Four estimates tested against bounds for the transverse-field Ising model on a triangle with a tail

The bonds ⟨ij⟩ are 1–2, 1–3, 2–3, 3–4. With Pauli matrices, H = Σ J ZᵢZⱼ − Σ h Xᵢ. On which side of the lowest eigenvalue E₀ do the usual estimates from three moments of a state φ fall?
  (a) J = 1; h = 1; φ is spread over all configurations
  (b) J = −2; h = 3; φ is spread over all configurations
  (c) J = 2; h = 1; φ is spread over all configurations

Bounds are rounded outwards (lower ones down, upper ones up), while estimates and Ritz values are rounded to the nearest. Percentages come from the rounded numbers as printed.

(a) No off-diagonal element is positive, so by Perron–Frobenius some ground state is nonnegative and has every symmetry. Up to the site permutation (1 2), and flipping all spins, the amplitudes (with their weights) are ψ₁ on ↑↑↑↑ (2), ψ₂ on ↓↑↑↑ (4), ψ₃ on ↑↑↓↑ (2), ψ₄ on ↑↑↑↓ (2), ψ₅ on ↓↓↑↑ (2), ψ₆ on ↓↑↓↑ (4). The weight w counts the configurations that share an amplitude. H is symmetric for the squared norm Σ wψ², and ⟨H⟩ = Σ wψ(Hψ)/Σ wψ². On the amplitudes, H acts as
  (Hψ)₁ = 4ψ₁ − 2ψ₂ − ψ₃ − ψ₄
  (Hψ)₂ = −ψ₁ − ψ₅ − 2ψ₆
  (Hψ)₃ = −ψ₁ − 2ψ₃ − ψ₅ − 2ψ₆
  (Hψ)₄ = −ψ₁ + 2ψ₄ − ψ₅ − 2ψ₆
  (Hψ)₅ = −2ψ₂ − ψ₃ − ψ₄
  (Hψ)₆ = −2ψ₂ − ψ₃ − ψ₄ − 2ψ₆

φ = (1, 1, 1, 1, 1, 1) has Hφ = (0, −4, −6, −2, −4, −6) and H²φ = (16, 16, 28, 12, 16, 28). Its means of H, H² and H³ are −64/16, 320/16, −1440/16, so its energy is η = −4, with variance σ² = 4 and third central moment κ = 22. In the span of φ and Hφ, the Ritz values are η + y ± √(y² + σ²) with y = κ/(2σ²), here −5/4 ± √(121/16 + 4) ≈ −4.650, 2.150, and φ's squared overlap with the lower state is p = [1 + y/√(y² + σ²)]/2 ≈ 0.904.

For any positive ψ, the lowest level is a weighted average of the entry-by-entry ratios Hψ/ψ, as the overlap of ψ with that nonnegative ground state shows. So the least ratio is a lower bound (Barta), while ⟨H⟩ is an upper bound. ψ = (16, 31, 53, 22, 29, 50) gives Hψ = (−73, −145, −251, −101, −137, −237), with ratios of about −4.56, −4.68, −4.74, −4.59, −4.72, −4.74. The least gives E₀ ≥ −4.74, and ⟨H⟩ = (−2336 − 17980 − 26606 − 4444 − 7946 − 47400)/(512 + 3844 + 5618 + 968 + 1682 + 10000) ≤ −4.7167.

Hence −4.74 ≤ E₀ ≤ −4.7167, a gap of 0.86% of the trial energy's depth below the best unsymmetrized configuration (at −2). Numerically (uncertified) E₀ ≈ −4.7171, so the lower bound has 98% of the slack.

Set against that enclosure, the estimates from φ (with the Ritz values and p unrounded) are
  Weinstein, η − σ: −6.000, below E₀
  Temple, η − σ²/(β − η) with the upper Ritz value for β: −4.650, above E₀
  Davidson, which multiplies the lower Ritz value's gain on η by 2 − p: −4.713, above E₀
  connected moments, η − σ⁴/κ: −4.727, undecided
Temple's formula has returned the lower Ritz value, an upper bound: it needs a β that is at most the second level.

(b) Now
  (Hψ)₁ = −8ψ₁ − 6ψ₂ − 3ψ₃ − 3ψ₄
  (Hψ)₂ = −3ψ₁ − 3ψ₅ − 6ψ₆
  (Hψ)₃ = −3ψ₁ + 4ψ₃ − 3ψ₅ − 6ψ₆
  (Hψ)₄ = −3ψ₁ − 4ψ₄ − 3ψ₅ − 6ψ₆
  (Hψ)₅ = −6ψ₂ − 3ψ₃ − 3ψ₄
  (Hψ)₆ = −6ψ₂ − 3ψ₃ − 3ψ₄ + 4ψ₆

φ = (1, 1, 1, 1, 1, 1) has Hφ = (−20, −12, −8, −16, −12, −8) and H²φ = (304, 144, 112, 208, 144, 112). Its means of H, H² and H³ are −192/16, 2560/16, −34560/16, so η = −12, with σ² = 16 and κ = 144. The Ritz values are −15/2 ± √(81/4 + 16) ≈ −13.521, −1.479, and p ≈ 0.874.

ψ = (31, 14, 11, 20, 13, 10) gives Hψ = (−425, −192, −148, −272, −177, −137), with ratios of about −13.71, −13.71, −13.45, −13.6, −13.62, −13.7. The least gives E₀ ≥ −96/7 ≥ −13.7143, and ⟨H⟩ = (−26350 − 10752 − 3256 − 10880 − 4602 − 5480)/(1922 + 784 + 242 + 800 + 338 + 400) ≤ −13.6691.

Hence −13.7143 ≤ E₀ ≤ −13.6691, a gap of 0.80% of the trial energy's depth below the best unsymmetrized configuration (at −8). Numerically E₀ ≈ −13.6695, so the lower bound has over 99% of the slack.

Set against that enclosure, the estimates from φ (with the Ritz values and p unrounded) are
  Weinstein: −16.000, below E₀
  Temple: −13.521, above E₀
  Davidson: −13.713, undecided
  connected moments: −13.778, below E₀

(c) Now
  (Hψ)₁ = 8ψ₁ − 2ψ₂ − ψ₃ − ψ₄
  (Hψ)₂ = −ψ₁ − ψ₅ − 2ψ₆
  (Hψ)₃ = −ψ₁ − 4ψ₃ − ψ₅ − 2ψ₆
  (Hψ)₄ = −ψ₁ + 4ψ₄ − ψ₅ − 2ψ₆
  (Hψ)₅ = −2ψ₂ − ψ₃ − ψ₄
  (Hψ)₆ = −2ψ₂ − ψ₃ − ψ₄ − 4ψ₆

φ = (1, 1, 1, 1, 1, 1) has Hφ = (4, −4, −8, 0, −4, −8) and H²φ = (48, 16, 48, 16, 16, 48). Its means of H, H² and H³ are −64/16, 512/16, −2304/16, so η = −4, with σ² = 16 and κ = 112. The Ritz values are −1/2 ± √(49/4 + 16) ≈ −5.815, 4.815, and p ≈ 0.829.

ψ = (7, 18, 50, 11, 16, 44) gives Hψ = (−41, −111, −311, −67, −97, −273), with ratios of about −5.86, −6.17, −6.22, −6.09, −6.06, −6.20. The least gives E₀ ≥ −6.22, and ⟨H⟩ = (−574 − 7992 − 31100 − 1474 − 3104 − 48048)/(98 + 1296 + 5000 + 242 + 512 + 7744) = −7691/1241 ≤ −6.1974.

Hence −6.22 ≤ E₀ ≤ −6.1974, a gap of 1.0% of the trial energy's depth below the best unsymmetrized configuration (at −4). Numerically E₀ ≈ −6.1977, so the lower bound has 99% of the slack.

Set against that enclosure, the estimates from φ (with the Ritz values and p unrounded) are
  Weinstein: −8.000, below E₀
  Temple: −5.815, above E₀
  Davidson: −6.125, above E₀
  connected moments: −6.286, below E₀